The low levels of HeH₂³⁺ as a bent triatomic

Nuclei 1–3, of charges 1, 2, 1, are fixed in the xy plane with R₁₂ = 2.5, R₂₃ = 3.75 and an angle of 120° at 2, which the x axis bisects. An electron in ℝ³, at distances r₁, r₂, r₃ from them, has H = −½Δ − 1/r₁ − 2/r₂ − 1/r₃ in atomic units. Which levels lie below −0.78125, and in what order?

Bounds are rounded outwards (lower ones down, upper ones up). Gaps come from the printed bounds.

The point group is Cs, and no two sites are equivalent. Its 2 symmetry sectors are named here by a function that belongs to each, about the centroid, (s) being the invariant one. The second level of (s) is called 2(s). One s orbital on each of the 3 sites spans 3×(s), and the 9 p orbitals span 6×(s) and 3×(z).

The table gives the distances Rᵢⱼ and, from their unrounded values, the potential of the other charges Zⱼ and ⟨H⟩ (rounded up) in each nucleus's own 1s orbital.
site | to 1 | to 2 | to 3 | Σ Zⱼ/Rᵢⱼ | 1s energy
1 | 0 | 2.5 | 5.45 | 0.984 | −1.46
2 | 2.5 | 0 | 3.75 | 0.667 | −2.66
3 | 5.45 | 3.75 | 0 | 0.717 | −1.21

By Birman–Schwinger, the levels below −(1.25)²/2 are as many as the eigenvalues above 1.25 of Σ ZᵢPᵢₙ/n, where Zᵢ is site i's charge and Pᵢₙ projects on its shell n of Sturmians (hydrogen orbitals with exponent 1.25) in the inner product of −½Δ + 0.78125. Past shell N, replacing 1/n by 0 can only lower that count, and by 1/(N+1) only raise it. The larger count is finite once 4/(N+1) < 1.25, from N = 3 on. Interval arithmetic gives these numbers of levels in each sector, and of states in all:
N | (s) | (z) | states | time
2 | ≥3 | ≥0 | ≥3 | 4 ms
3 | 3–10 | 1–3 | 4–13 | 10 ms
4 | 4–7 | 1 | 5–8 | 10 ms
6 | 6 | 1 | 7 | 40 ms
So exactly 7 states, not counting spin, lie below −0.78125.

Moving the exponent from 1.25 until a count changes encloses each level E.
level | N=4 (0.2 s) | N=8 (0.5 s) | N=12 (4.5 s) | functions | last gap/(−E)
1(s) | [−2.94, −2.31] | [−2.73, −2.59] | [−2.691, −2.640] | 1092 | 2%
2(s) | [−1.59, −1.24] | [−1.479, −1.431] | [−1.468, −1.453] | 1092 | 1%
3(s) | [−1.39, −1.13] | [−1.296, −1.262] | [−1.287, −1.275] | 1092 | 0.9%
4(s) | [−1.14, −0.88] | [−1.056, −1.033] | [−1.0502, −1.0440] | 1092 | 0.6%
5(s) | [−1.09, −0.73] | [−0.973, −0.915] | [−0.957, −0.936] | 1092 | 2%
6(s) | [−0.983, −0.674] | [−0.861, −0.816] | [−0.848, −0.833] | 1092 | 2%
1(z) | [−1.13, −0.97] | [−1.091, −1.078] | [−1.0880, −1.0854] | 858 | 0.2%
Of 6 pairs of levels in different sectors, these columns order 2, 6 and 6. N = 12 proves 1(s) < 2(s) < 3(s) < 1(z) < 4(s) < 5(s) < 6(s). For the ground level, the first table's −2.66 is a better ceiling.

The first excitation, to 2(s), costs between 1.19 and 1.24.

With all lengths times 0.5, N = 12 gives 1(s) in [−3.364, −3.350], 2(s) in [−1.8678, −1.8633], 3(s) in [−1.7039, −1.6939], 1(z) in [−1.41620, −1.41555], 4(s) in [−1.2874, −1.2822], 5(s) in [−0.9964, −0.9920] and 6(s) in [−0.9175, −0.9153]. So these levels have the same order at both sizes.